Lowest level of an undecomino with free and hard walls

· · A · · ·
· B C D E F
G H I J · ·
K · · · · ·

In the union of these 11 unit squares, a particle has the energy ∫|∇ψ|² + ∮αψ², so that ∂ψ/∂n + αψ = 0 on the boundary. Here α = ∞ (hard, ψ = 0) along the right of K and the top of B; and α = 0 (free, or Neumann) on every other wall. Bound the lowest eigenvalue λ, in the continuum. Which shared edges matter most to the lower bound?

Bounds are rounded outwards (lower ones down, upper ones up). Gaps and losses come from the printed bounds.

Along a straight run of squares, the energy per unit probability is at least the lowest level of an interval with the same length and end coefficients.

direction | runs | length | α at the ends | level ≥
along x | A | 1 | 0, 0 | 0
along x | BCDEF | 5 | 0, 0 | 0
along x | GHIJ | 4 | 0, 0 | 0
along x | K | 1 | 0, ∞ | 2.467
along y | ACI | 3 | 0, 0 | 0
along y | BH | 2 | 0, ∞ | 0.616
along y | DJ, GK | 2 | 0, 0 | 0
along y | E, F | 1 | 0, 0 | 0

No square's two runs are cheaper than A's, so slicing gives only λ ≥ 0.

From above, try a piecewise bilinear ψ with these corner values:

 ·  ·  4  3  ·  ·  ·
 ·  0  0  7 14 18 20
 1  2  4  8 12 18 20
 1  0  5  9 10  ·  ·
 0  0  ·  ·  ·  ·  ·

Summed over A to K, ∫|∇ψ|² = (118 + 64 + 228 + 192 + 160 + 24 + 10 + 84 + 102 + 48 + 4)/6 = 517/3 and ∫ψ² = (484 + 112 + 924 + 3876 + 8728 + 13008 + 40 + 312 + 1572 + 3444 + 4)/36 = 8126/9. So λ ≤ 1551/8126 ≤ 0.1909.

Hersch's method gives each shared edge its own number p, and adds p∫ψ² over that edge to the energy on one side and −p∫ψ² on the other, which changes nothing in total. Each square then separates into intervals with these Robin coefficients at their ends (α at walls), and λ is at least the lowest square's level. The table gives each interval's two coefficients and its ground state, with rounded constants and coordinates measured within the square, and adds up the exact levels, each rounded down.

square | x ends: ground state | y ends: ground state | level ≥
A | (0, 0): 1 | (0.12, 0): cos(0.340(1−y)) | 0.115
B | (0, −1.2): cosh(1.37x) | (−0.23, ∞): sin(1.41(1−y)) | −1.869 + 1.985 = 0.116
C | (1.2, −0.34): sin(0.591x + 0.46) | (−0.11, −0.12): cosh(0.484y − 0.23) | 0.349 − 0.235 = 0.114
D | (0.34, −0.27): sinh(0.146x + 0.46) | (0.15, 0): cos(0.378(1−y)) | −0.022 + 0.142 = 0.120
E | (0.27, −0.12): cos(0.335x − 0.68) | (0, 0): 1 | 0.111
F | (0.12, 0): cos(0.340(1−x)) | (0, 0): 1 | 0.115
G | (0, −0.64): cosh(0.896x) | (1.39, 0): cos(0.964(1−y)) | −0.803 + 0.929 = 0.126
H | (0.64, −0.45): sinh(0.304x + 0.52) | (0, 0.23): cos(0.462y) | −0.093 + 0.213 = 0.120
I | (0.45, −0.3): sin(0.120x + 0.26) | (0, 0.11): cos(0.326y) | 0.014 + 0.106 = 0.120
J | (0.3, 0): cos(0.522(1−x)) | (0, −0.15): cosh(0.397y) | 0.272 − 0.158 = 0.114
K | (0, ∞): cos(πx/2) | (0, −1.39): cosh(1.53y) | 2.467 − 2.334 = 0.133

Hence λ ≥ 0.111, set by E. Subdividing tightens this. Each row below uses the optimal p on its grid for the lower bound, and Rayleigh–Ritz with piecewise biquadratic functions for the upper one. Graded parts grow as 1:3:5:… from both ends.

parts per side | numbers p | functions | lower | upper | gap/upper | time
1 | 12 | 59 | 0.115 | 0.168 | 32% | 7 ms
2 equal | 68 | 207 | 0.129 | 0.162 | 20% | 20 ms
4 graded | 312 | 767 | 0.141 | 0.156 | 9.6% | 30 ms
8 graded | 1328 | 2943 | 0.1475 | 0.1536 | 4.0% | 0.1 s
16 graded | 5472 | 11519 | 0.1501 | 0.1527 | 1.7% | 0.6 s

The undivided squares give 0.1159 with optimal p. Here one edge at a time is held at p = 0, a plain Neumann cut, and the others are re-optimized.

edge | size of its best p | λ ≥ | loss
A–C or E–F | 0.12 | 0 | 0.1159
D–E | 0.28 | 0 | 0.1159
B–C | 1.20 | 0.0640 | 0.0519
C–D | 0.35 | 0.0899 | 0.0260
G–K | 1.40 | 0.0933 | 0.0226
I–J | 0.30 | 0.0967 | 0.0192
H–I | 0.46 | 0.0968 | 0.0191
G–H | 0.65 | 0.0984 | 0.0175
D–J | 0.15 | 0.1082 | 0.0077
B–H | 0.23 | 0.1138 | 0.0021
C–I | 0.10 | 0.1150 | 0.0009

The largest p, 1.40 at G–K, isn't the most needed: its two squares hold 0.4% of the best trial state, and those of A–C hold 7.8%.